A correlation in the Ising antiferromagnet on the square–hexagon–dodecagon lattice with two types of bond

The infinite square–hexagon–dodecagon lattice has sites A to L in each cell (x,y). With a bare letter meaning cell 0, the bonds of type 1 are the translates of A–B, A–L(0,−1), B–K(1,−1), C–D, C–E, D–F, E–H, F–I, G–J(−1,0), G–K, H–I and J–L; those of type 2 are the translates of A–C, B–D, E–G, F–J, H–K and I–L. Each site has a spin + or −, and δᵢⱼ is 1 for equal spins and 0 otherwise. The Boltzmann weight has a factor (1/3)^δᵢⱼ for each bond of type 1 and (2/3)^δᵢⱼ for each bond of type 2. Up to a shift of the energy's zero, that is H = −ΣJσᵢσⱼ with βJ₁ = −0.549 and βJ₂ = −0.203. Bound ⟨δᵢⱼ⟩ on sites B and K(1,−1), averaged over the lattice's symmetries, in any periodic Gibbs state.

Bounds are rounded outwards (lower ones down, upper ones up), and the gaps between them come from the printed numbers.

Averaging over lattice symmetries and reversing all spins keeps a state Gibbs. In a Gibbs state any finite set of free sites has Boltzmann probabilities given its boundary (the Dobrushin–Lanford–Ruelle equations), but the boundary's distribution is unknown. So any quantity's average lies between its least and greatest conditional mean, and terms that average to zero by symmetry may be added to it first. The tables give these conditional means, with one boundary state for each distinct row of means, and in each ⟨X⟩ is the wanted average.

Let site 0 = A be free, with the boundary 1 = B, 2 = L(0,−1), 3 = C. Take X = δ₀₂.
boundary | odds +:− | X
+++ | 2:27 | 2/29
++− | 1:6 | 1/7
+−+ | 2:3 | 3/5
+−− | 3:2 | 2/5
X is least at +++, so ⟨X⟩ ≥ 2/29. X is greatest at +−+, so ⟨X⟩ ≤ 3/5.

Let sites 0 = A and 1 = B be free, with the boundary 2 = L(0,−1), 3 = C, 4 = K(1,−1), 5 = D. Take X = (δ₀₂ + δ₁₄)/2, Y = δ₀₁ and V = δ₃₅. By symmetry ⟨Y⟩ = ⟨V⟩.
boundary | odds ++:+−:−+:−− | X | Y | V | X + (1/14)(Y − V) | X + (1/19)(Y − V)
++++ | 4:54:54:81 | 58/193 | 85/193 | 1 | 0.261 | 0.271
+++− | 2:12:27:18 | 43/118 | 20/59 | 0 | 0.389 | 857/2242
++−+ | 4:6:54:9 | 25/146 | 13/73 | 1 | 0.113 | 0.128
++−− | 6:4:81:6 | 10/97 | 12/97 | 0 | 76/679 | 0.110
+−+− | 1:6:6:4 | 7/17 | 5/17 | 1 | 0.361 | 0.375
+−−+ | 2:3:12:2 | 5/19 | 4/19 | 0 | 0.278 | 0.274
X + (1/14)(Y − V) is least at ++−−, so ⟨X⟩ ≥ 76/679. X + (1/19)(Y − V) is greatest at +++−, so ⟨X⟩ ≤ 857/2242.

Let sites 0 = K(1,−1), 1 = A and 2 = B be free, with the boundary 3 = G(1,−1), 4 = H(1,−1), 5 = L(0,−1), 6 = C, 7 = D. Take X = δ₀₂, Y = δ₂₅, V = δ₃₅ and W = δ₂₃. By symmetry ⟨Y⟩ = ⟨V⟩ and ⟨W⟩ = ⟨Y⟩.
boundary | X | Y | V | W | X − (2/11)(Y − V) + (1/23)(W − Y) | X − (2/23)(Y − V) + (2/9)(W − Y)
+++++ | 0.221 | 0.714 | 1 | 0.714 | 0.273 | 0.246
++++− | 148/991 | 841/991 | 1 | 841/991 | 0.17686 | 0.163
+++−+ | 163/631 | 406/631 | 1 | 406/631 | 0.323 | 0.289
+++−− | 4/23 | 203/253 | 1 | 203/253 | 0.210 | 0.191
++−++ | 19/55 | 63/121 | 0 | 58/121 | 0.249 | 0.291
++−+− | 52/215 | 14/43 | 0 | 29/43 | 0.198 | 0.291
++−−+ | 281/725 | 3/5 | 0 | 2/5 | 0.270 | 0.291
++−−− | 204/725 | 2/5 | 0 | 3/5 | 0.217 | 0.291
+−+++ | 148/631 | 406/631 | 1 | 406/631 | 0.299 | 0.266
+−++− | 49/253 | 203/253 | 1 | 203/253 | 0.230 | 0.211
+−+−+ | 44/173 | 98/173 | 1 | 98/173 | 0.333 | 1162/3979
+−+−− | 41/197 | 147/197 | 1 | 147/197 | 0.254 | 0.230
+−−++ | 52/175 | 3/5 | 0 | 2/5 | 0.179 | 0.201
+−−+− | 43/175 | 2/5 | 0 | 3/5 | 0.182 | 0.255
+−−−+ | 68/215 | 29/43 | 0 | 14/43 | 0.178 | 0.180
+−−−− | 161/605 | 58/121 | 0 | 63/121 | 0.181 | 0.234
X − (2/11)(Y − V) + (1/23)(W − Y) is least at ++++−, so ⟨X⟩ ≥ 0.1768. X − (2/23)(Y − V) + (2/9)(W − Y) is greatest at +−+−+, so ⟨X⟩ ≤ 1162/3979.

Using every such identity gives a linear program for the boundary states' probabilities. Each row below adds one set of free sites, which replaces any that it contains. Gaps are relative to |⟨δᵢⱼ⟩ − 1/2|, the distance from random states, which is 0.266 at the last row's midpoint.
region added | unknowns | ⟨δᵢⱼ⟩ ≥ | ⟨δᵢⱼ⟩ ≤ | gap | time
each single site | 4 | 0.068 | 0.600 | 200% | <0.01 s
L(0,−1), A | 6 | 0.123 | 0.441 | 120% | <0.01 s
A, B | 12 | 0.149 | 0.358 | 79% | 0.01 s
A, C | 18 | 0.149 | 0.358 | 79% | 0.02 s
A, B, C | 14 | 0.152 | 0.357 | 77% | 0.02 s
K(1,−1), A, B | 24 | 0.183 | 0.288 | 39% | 0.03 s
A, B, C, D | 21 | 0.183 | 0.288 | 39% | 0.01 s
A, B, C, D, E | 16 | 0.202 | 0.266 | 24% | 0.01 s
J(0,−1), L(0,−1), G(1,−1), K(1,−1), A, B | 26 | 0.215 | 0.254 | 15% | 0.02 s
J(0,−1), L(0,−1), G(1,−1), K(1,−1), A, B, C | 48 | 0.219 | 0.249 | 11% | 0.2 s

In row 10, the range is [0.200, 0.272] from one region and its own symmetries alone, the same with identities between single sites and [0.219, 0.249] with those between pairs. The largest shifts, in total variation, that each neighbour alone can cause in a site's distribution sum to as much as 2×16/35 + 1/5 ≈ 1.11, so Dobrushin's criterion does not apply. With the weight (1/3)^(δᵢⱼ) changed to w^(δᵢⱼ), row 10 gives [0.047, 0.072] at w = 1/8, [0.107, 0.144] at w = 1/5, [0.323, 0.339] at w = 1/2 and [0.395, 0.404] at w = 2/3.